Two strictly correlated electrons in a harmonic dot

In the continuous plane, two electrons have the angle-averaged density ρ of oscillator orbitals of unit length. By radial nodes and angular momentum, the occupations are 3/2 in (0, 0) and 1/2 in (0, 1). Pairs at distance d repel with w = exp(−d/5)/d. V is the least mean repulsion of any plan, a joint distribution of the two positions with density ρ.

Bounds on the repulsion are rounded outwards (lower ones down, upper ones up). Gaps come from the printed numbers.

The distance is at most r₁ + r₂, with equality on opposite sides of the centre. Its mean is therefore at most ∫rρ ≈ 1.5·0.8862 + 0.5·1.329 ≈ 1.994, and as w is falling and convex, V ≥ w(∫rρ) ≥ 0.336. Convexity also makes it best to match small radii with large ones, since swapping partners brings two distances closer together whenever one pair has both larger radii. With N(r) the mean number within r, the optimal plan has N(r₁) = t and N(r₂) = 2 − t, for t uniform in (0, 1). The two radii meet at r = 0.946.

To bound its energy, cut t into K equal slices. Since w is convex, a pair's mean repulsion in a slice is at least w at its mean distance (Jensen), and at most the chord of w there, drawn across all distances that the positions' ranges allow (w at the least, if they are unbounded). For K = 5, with the chords from unrounded radii:
t | inner radius | outer radius | mean distance | repulsion ≥ | ≤
0 to 0.2 | 0 to 0.374 | 1.68 to ∞ | 0.247 + 1.98 | 0.287 | 0.424
0.2 to 0.4 | 0.374 to 0.542 | 1.42 to 1.68 | 0.462 + 1.54 | 0.334 | 0.341
0.4 to 0.6 | 0.542 to 0.683 | 1.24 to 1.42 | 0.6142 + 1.324 | 0.350 | 0.354
0.6 to 0.8 | 0.683 to 0.815 | 1.08 to 1.24 | 0.750 + 1.16 | 0.357 | 0.361
0.8 to 1 | 0.815 to 0.946 | 0.946 to 1.08 | 0.8804 + 1.014 | 0.361 | 0.365

Averaging over the slices, with the last upper bound standing for V in gap/V:
K | V ≥ | V ≤ | gap/V | time
1 | 0.336 | 0.875 | 159% | <0.01 s
2 | 0.337 | 0.479 | 42% | <0.01 s
5 | 0.3378 | 0.3690 | 9.2% | 0.01 s
20 | 0.3387 | 0.3423 | 1.1% | 0.04 s
100 | 0.33880 | 0.33918 | 0.11% | 0.1 s
500 | 0.338818 | 0.338864 | 0.014% | 0.6 s

The dual certificate is the Kantorovich potential u, with u′(r) = w′(r + f), where f is the partner's radius, and u(∞) = 0. Then u(r₁) + u(r₂) − w(d) is greatest on the plan, where it equals 0.774, so V = ∫ρu − 0.774. Uncertified values:
r | N(r) | f | w(r + f) | u(r) | u(f)
0.082 | 0.010 | 2.496 | 0.232 | 0.766 | 0.240
0.18 | 0.048 | 2.116 | 0.275 | 0.750 | 0.299
0.32 | 0.148 | 1.785 | 0.312 | 0.723 | 0.363
0.46 | 0.296 | 1.54 | 0.335 | 0.692 | 0.417
0.58 | 0.451 | 1.3686 | 0.348 | 0.663 | 0.459
0.68 | 0.595 | 1.24 | 0.355 | 0.638 | 0.491
0.78 | 0.746 | 1.123 | 0.359 | 0.612 | 0.522
0.88 | 0.900 | 1.014 | 0.362 | 0.586 | 0.550
0.98 | 1.051 | 0.913 | 0.362 | 0.559 | 0.577
1.2 | 1.356 | 0.713 | 0.357 | 0.502 | 0.629
1.4 | 1.580 | 0.557 | 0.345 | 0.451 | 0.669
1.8 | 1.858 | 0.312 | 0.310 | 0.360 | 0.725